Temple's inequality for a quadratic-plus-quartic potential in two dimensions

(a) A particle in two dimensions has H = −∇² + V with V = r⁴/2 − 2r² (ħ²/2m = 1). E₀ is its lowest energy with angular momentum ℓ = 1. Enclose E₀ from the mean and variance of H in simple states, with a proved bound on the next level.
(b) As in (a), with V = r⁴ − 2r².
(c) As in (a), with V = 9r⁴ − 2r².

Bounds are rounded outwards (lower ones down, upper ones up), ρ is rounded down, and energy variances are rounded up. Gaps and percentages come from the rounded numbers as printed.

(a) Writing ψ = re^(iθ)f(r) makes f a radial function in 4 dimensions, with ∇²f = f″ + 3f′/r and weight r³.

Let E₁ be the next level in this sector. The harmonic potential V₀ = r² has levels eₙ = 4n + 4. Since
  V − V₀ + 9/2 = r⁴/2 − 3r² + 9/2 = (1/2)(r² − 3)² ≥ 0
min–max gives E₁ ≥ 8 − 9/2 = 7/2.

If E₁ ≥ ρ, then (H − E₀)(H − ρ) ≥ 0, so a state of mean energy η < ρ and variance σ² gives Temple's bounds η − σ²/(ρ − η) ≤ E₀ ≤ η. Take ρ = 7/2.

For f = φ = e^(−r²/2), (H − 4)f = (r⁴/2 − 3r²)φ. Averaging over the normalized φ², ⟨rⁿ⁺²⟩/⟨rⁿ⟩ = (n + 4)/2, so ⟨r²⟩ = 2, ⟨r⁴⟩ = 6, ⟨r⁶⟩ = 24 and ⟨r⁸⟩ = 120. Then
  (f, (H − 4)f) = ⟨r⁴/2 − 3r²⟩ = 3 − 6 = −3
  ‖(H − 4)f‖² = ⟨r⁸/4 − 3r⁶ + 9r⁴⟩ = 30 − 72 + 54 = 12
so η = 4 − 3 = 1 and σ² = 12 − 3² = 3. Thus E₀ ≥ 1 − 3/(7/2 − 1) = −1/5 = −0.2.

For f = (1 + r²)φ with φ = e^(−3r²/4), (H − 1)f = (r⁶/2 − 15r⁴/4 + 27r²/4 − 3)φ. Averaging over the normalized φ², ⟨rⁿ⁺²⟩/⟨rⁿ⟩ = (n + 4)/3, so ⟨r²⟩ = 4/3, ⟨r⁴⟩ = 8/3, ⟨r⁶⟩ = 64/9, ⟨r⁸⟩ = 640/27, ⟨r¹⁰⟩ = 2560/27 and ⟨r¹²⟩ = 35840/81. Then
  ‖f‖² = ⟨r⁴ + 2r² + 1⟩ = 8/3 + 8/3 + 1 = 19/3
  (f, (H − 1)f) = ⟨r⁸/2 − 13r⁶/4 + 3r⁴ + 15r²/4 − 3⟩ = 320/27 − 208/9 + 8 + 5 − 3 = −34/27
  ‖(H − 1)f‖² = ⟨r¹²/4 − 15r¹⁰/4 + 333r⁸/16 − 429r⁶/8 + 1089r⁴/16 − 81r²/2 + 9⟩ = 8960/81 − 3200/9 + 1480/3 − 1144/3 + 363/2 − 54 + 9 = 577/162
so η = 1 + (−34/27)/(19/3) = 137/171 and σ² = (577/162)/(19/3) − (34/171)² < 0.523. Thus E₀ ≥ 137/171 − 0.523/(7/2 − 137/171) > 0.607.

So 0.607 ≤ E₀ ≤ 0.802, a gap of 7.0% of the height above the bottom of the well (2.77). Numerically (uncertified) E₀ ≈ 0.7748. On the same scale the lower bounds −0.200 and 0.607 miss it by 35% and 6.1%, and the upper bounds 1.000 and 0.802 by 8.1% and 0.98%. With the numerical E₁ ≈ 6.193 for ρ, the last state would give about 0.7042 (uncertified).

(b) The harmonic potential V₀ = 9r²/4 has levels eₙ = (3/2)(4n + 4). Since
  V − V₀ + 289/64 = r⁴ − 17r²/4 + 289/64 = (r² − 17/8)² ≥ 0
min–max gives E₁ ≥ 12 − 289/64 = 479/64.

Take ρ = 22/3.

For f = φ = e^(−3r²/4), (H − 6)f = (r⁴ − 17r²/4)φ. Averaging over the normalized φ², ⟨rⁿ⁺²⟩/⟨rⁿ⟩ = (n + 4)/3, so ⟨r²⟩ = 4/3, ⟨r⁴⟩ = 8/3, ⟨r⁶⟩ = 64/9 and ⟨r⁸⟩ = 640/27. Then
  (f, (H − 6)f) = ⟨r⁴ − 17r²/4⟩ = 8/3 − 17/3 = −3
  ‖(H − 6)f‖² = ⟨r⁸ − 17r⁶/2 + 289r⁴/16⟩ = 640/27 − 544/9 + 289/6 = 617/54
so η = 6 − 3 = 3 and σ² = 617/54 − 3² = 131/54. Thus E₀ ≥ 3 − (131/54)/(22/3 − 3) = 571/234 > 2.440.

For f = (1 + 2r²/3)φ with φ = e^(−r²), (H − 3)f = (2r⁶/3 − 3r⁴ + 8r²/3 − 1/3)φ. Averaging over the normalized φ², ⟨rⁿ⁺²⟩/⟨rⁿ⟩ = (n + 4)/4, so ⟨r²⟩ = 1, ⟨r⁴⟩ = 3/2, ⟨r⁶⟩ = 3, ⟨r⁸⟩ = 15/2, ⟨r¹⁰⟩ = 45/2 and ⟨r¹²⟩ = 315/4. Then
  ‖f‖² = ⟨4r⁴/9 + 4r²/3 + 1⟩ = 2/3 + 4/3 + 1 = 3
  (f, (H − 3)f) = ⟨4r⁸/9 − 4r⁶/3 − 11r⁴/9 + 22r²/9 − 1/3⟩ = 10/3 − 4 − 11/6 + 22/9 − 1/3 = −7/18
  ‖(H − 3)f‖² = ⟨4r¹²/9 − 4r¹⁰ + 113r⁸/9 − 148r⁶/9 + 82r⁴/9 − 16r²/9 + 1/9⟩ = 35 − 90 + 565/6 − 148/3 + 41/3 − 16/9 + 1/9 = 11/6
so η = 3 + (−7/18)/3 = 155/54 and σ² = (11/6)/3 − (7/54)² = 1733/2916. Thus E₀ ≥ 155/54 − (1733/2916)/(22/3 − 155/54) = 1979/723 > 2.737.

So 2.737 ≤ E₀ ≤ 2.871, a gap of 3.5% of the height above the bottom of the well (3.84). Numerically (uncertified) E₀ ≈ 2.8431. On the same scale the lower bounds 2.440 and 2.737 miss it by 10% and 2.8%, and the upper bounds 3.000 and 2.871 by 4.1% and 0.73%. With the numerical E₁ ≈ 10.16 for ρ, the last state would give about 2.7888 (uncertified).

(c) The harmonic potential V₀ = 16r² has levels eₙ = 4(4n + 4). Since
  V − V₀ + 9 = 9r⁴ − 18r² + 9 = 9(r² − 1)² ≥ 0
min–max gives E₁ ≥ 32 − 9 = 23.

Take ρ = 23.

For f = φ = e^(−2r²), (H − 16)f = (9r⁴ − 18r²)φ. Averaging over the normalized φ², ⟨rⁿ⁺²⟩/⟨rⁿ⟩ = (n + 4)/8, so ⟨r²⟩ = 1/2, ⟨r⁴⟩ = 3/8, ⟨r⁶⟩ = 3/8 and ⟨r⁸⟩ = 15/32. Then
  (f, (H − 16)f) = ⟨9r⁴ − 18r²⟩ = 27/8 − 9 = −45/8
  ‖(H − 16)f‖² = ⟨81r⁸ − 324r⁶ + 324r⁴⟩ = 1215/32 − 243/2 + 243/2 = 1215/32
so η = 16 − 45/8 = 83/8 and σ² = 1215/32 − (45/8)² = 405/64. Thus E₀ ≥ 83/8 − (405/64)/(23 − 83/8) = 3989/404 > 9.873.

For f = (1 + 5r²/3)φ with φ = e^(−5r²/2), (H − 10)f = (15r⁶ − 36r⁴ + 23r² − 10/3)φ. Averaging over the normalized φ², ⟨rⁿ⁺²⟩/⟨rⁿ⟩ = (n + 4)/10, so ⟨r²⟩ = 2/5, ⟨r⁴⟩ = 6/25, ⟨r⁶⟩ = 24/125, ⟨r⁸⟩ = 24/125, ⟨r¹⁰⟩ = 144/625 and ⟨r¹²⟩ = 1008/3125. Then
  ‖f‖² = ⟨25r⁴/9 + 10r²/3 + 1⟩ = 2/3 + 4/3 + 1 = 3
  (f, (H − 10)f) = ⟨25r⁸ − 45r⁶ + 7r⁴/3 + 157r²/9 − 10/3⟩ = 24/5 − 216/25 + 14/25 + 314/45 − 10/3 = 82/225
  ‖(H − 10)f‖² = ⟨225r¹² − 1080r¹⁰ + 1986r⁸ − 1756r⁶ + 769r⁴ − 460r²/3 + 100/9⟩ = 9072/125 − 31104/125 + 47664/125 − 42144/125 + 4614/25 − 184/3 + 100/9 = 2522/1125
so η = 10 + (82/225)/3 = 6832/675 and σ² = (2522/1125)/3 − (82/675)² < 0.733. Thus E₀ ≥ 6832/675 − 0.733/(23 − 6832/675) > 10.064.

So 10.064 ≤ E₀ ≤ 10.122, a gap of 0.57% of the height above the bottom of the well (10.2). Numerically (uncertified) E₀ ≈ 10.1085. On the same scale the lower bounds 9.873 and 10.064 miss it by 2.3% and 0.44%, and the upper bounds 10.375 and 10.122 by 2.6% and 0.13%. With the numerical E₁ ≈ 27.05 for ρ, the last state would give about 10.0782 (uncertified).